Bounds on the charge gap of 1,2,4-triazine in the Hubbard model

The molecule is C₃H₃N₃, with the SMILES c1cnncn1. Its six heavy atoms, numbered in that order, have one π orbital each, and the six bonds are 1–2–3–4–5–6 and 1–6. The Hamiltonian is H = −t Σ hᵢⱼ + Σ εᵢnᵢ + U Σ nᵢ↑nᵢ↓, where hᵢⱼ = Σσ (c†ᵢσ cⱼσ + h.c.) hops along a bond. Here t = 1 and U = 2, so energies are in units of t. The site energy εᵢ is −0.5 on nitrogens 3, 4 and 6, and 0 elsewhere.

E(N) is the lowest energy of this finite lattice model with N π electrons and any spin. We bound Δ = E(7) + E(5) − 2E(6), the model's ionization energy less its electron affinity.

Bounds are rounded outwards (lower ones down, upper ones up, after a tiny safety margin that can shift even round values). Differences and percentages come from the printed numbers.

The Hückel levels are −2.279, −1.400, −1.115, 0.615, 0.900 and 1.779, so six free electrons close a shell below a gap of 1.730. Atom by atom, the frontier orbitals are (0.43, 0.57, 0.22, −0.44, −0.49, −0.10) at −1.115 and (0.44, 0.22, −0.57, 0.43, 0.10, −0.49) at 0.615.

energy | N = 5 | N = 6 | N = 7 | second difference
free electrons | −8.473 | −9.588 | −8.973 | 1.730
least interaction energy | 0 | 0 | 2 | 2
best determinant found (upper bounds) | −6.445 | −6.558 | −4.945 | 1.726
Lanczos vector (upper bounds) | −6.754 | −6.959 | −5.254 | 1.910

The Lanczos vectors have spins 1/2, 0 and 1/2. To prove Δ > 0, lower bounds on E(5) and E(7) must add up to more than 2×(−6.959) = −13.918. For each N we minimize ⟨H⟩ over moments for which ⟨A†B⟩ is a positive semidefinite matrix and ⟨A†(Σnᵢ − N)⟩ = 0, and verify the dual solution in interval arithmetic. For N = 5 and 7 every multiplet has a member with total Sᶻ = ½, so that is fixed too. Rung 0 draws A and B from 1, cᵢσ, nᵢ, nᵢ↑nᵢ↓, cᵢ↑cᵢ↓ and the spins Sᵢ, and each later rung adds a family, all together with adjoints, spin-rotated images and i ↔ j.

rung | added | most moments | seconds | E(5) ≥ | E(6) ≥ | E(7) ≥ | Δ ≥ | Δ ≤
0 | – | 213 | 0.2 | −8.450 | −9.501 | −6.950 | −1.482 | 6.994
1 | nᵢ↓cᵢ↑ on the 6 atoms | 303 | 0.3 | −7.097 | −7.143 | −5.597 | 1.224 | 2.278
2 | Sᶻᵢcⱼ↑ + S⁻ᵢcⱼ↓ on the 6 bonds | 621 | 1.2 | −6.895 | −7.037 | −5.395 | 1.628 | 2.066
3 | Sᶻᵢcₖ↑ + S⁻ᵢcₖ↓ on the 6 pairs i, k two bonds apart | 1155 | 4.7 | −6.855 | −7.011 | −5.355 | 1.708 | 2.014
4 | nᵢcⱼ↑ on the 6 bonds | 1749 | 15 | −6.828 | −7.004 | −5.328 | 1.762 | 2.000
5 | c†ᵢσ cⱼσ′ and cᵢσ cⱼσ′ on the 6 bonds | 2049 | 20 | −6.824 | −7.004 | −5.324 | 1.770 | 2.000
6 | c†ⱼ↓cᵢ↑cᵢ↓ on the 6 bonds | 2739 | 38 | −6.791 | −6.978 | −5.291 | 1.836 | 1.948

Rung 1 is the first to prove Δ > 0. By the last, six electrons are favoured over both 5 and 7 for every chemical potential between −6.959 + 6.791 = −0.168 and −5.291 + 6.959 = 1.668. From rung 4 on, the interaction provably widens the free gap of 1.730. Rung 4 shows that the determinants' 1.726 is too low. The last brackets on the three energies are 0.037, 0.019 and 0.037 wide, which makes that on Δ 0.112 wide, or 5.9% of the trial states' |Δ|.

Rung 6 gives these bounds when it is told less about the sector.

rung 6 with | E(5) ≥ | E(6) ≥ | E(7) ≥ | Δ ≥ | Δ ≤
no condition on Sᶻ | −6.855 | −6.978 | −5.355 | 1.708 | 1.948
only ⟨Σnᵢ⟩ = N | −6.855 | −6.978 | −5.355 | 1.708 | 1.948

These are some of the last rung's uncertified moments, with the trial states' in brackets.

moment | N = 5 | N = 6 | N = 7
⟨n₁⟩ | 0.752 (0.747) | 0.934 (0.933) | 1.101 (1.103)
⟨n₂⟩ | 0.700 (0.682) | 0.947 (0.946) | 1.046 (1.030)
⟨n₃⟩ | 0.954 (0.971) | 1.053 (1.054) | 1.300 (1.318)
⟨n₄⟩ | 0.899 (0.897) | 1.066 (1.067) | 1.248 (1.253)
⟨n₅⟩ | 0.705 (0.691) | 0.921 (0.920) | 1.011 (0.987)
⟨n₆⟩ | 0.989 (1.013) | 1.079 (1.080) | 1.295 (1.309)
Σ⟨nᵢ↑nᵢ↓⟩ | 0.633 (0.677) | 1.080 (1.101) | 1.633 (1.677)

For other values of U rung 5 gives:

U | E(5) | E(6) | E(7) | Δ ≥ | trial Δ | Δ ≤
1 | [−7.536, −7.520] | [−8.180, −8.168] | [−7.036, −7.020] | 1.764 | 1.796 | 1.820
4 | [−5.900, −5.696] | [−5.316, −5.191] | [−2.400, −2.196] | 2.082 | 2.490 | 2.740
8 | [−4.970, −4.674] | [−3.678, −3.552] | [2.530, 2.826] | 4.664 | 5.256 | 5.508
16 | [−4.274, −3.993] | [−2.620, −2.561] | [11.226, 11.507] | 12.074 | 12.636 | 12.754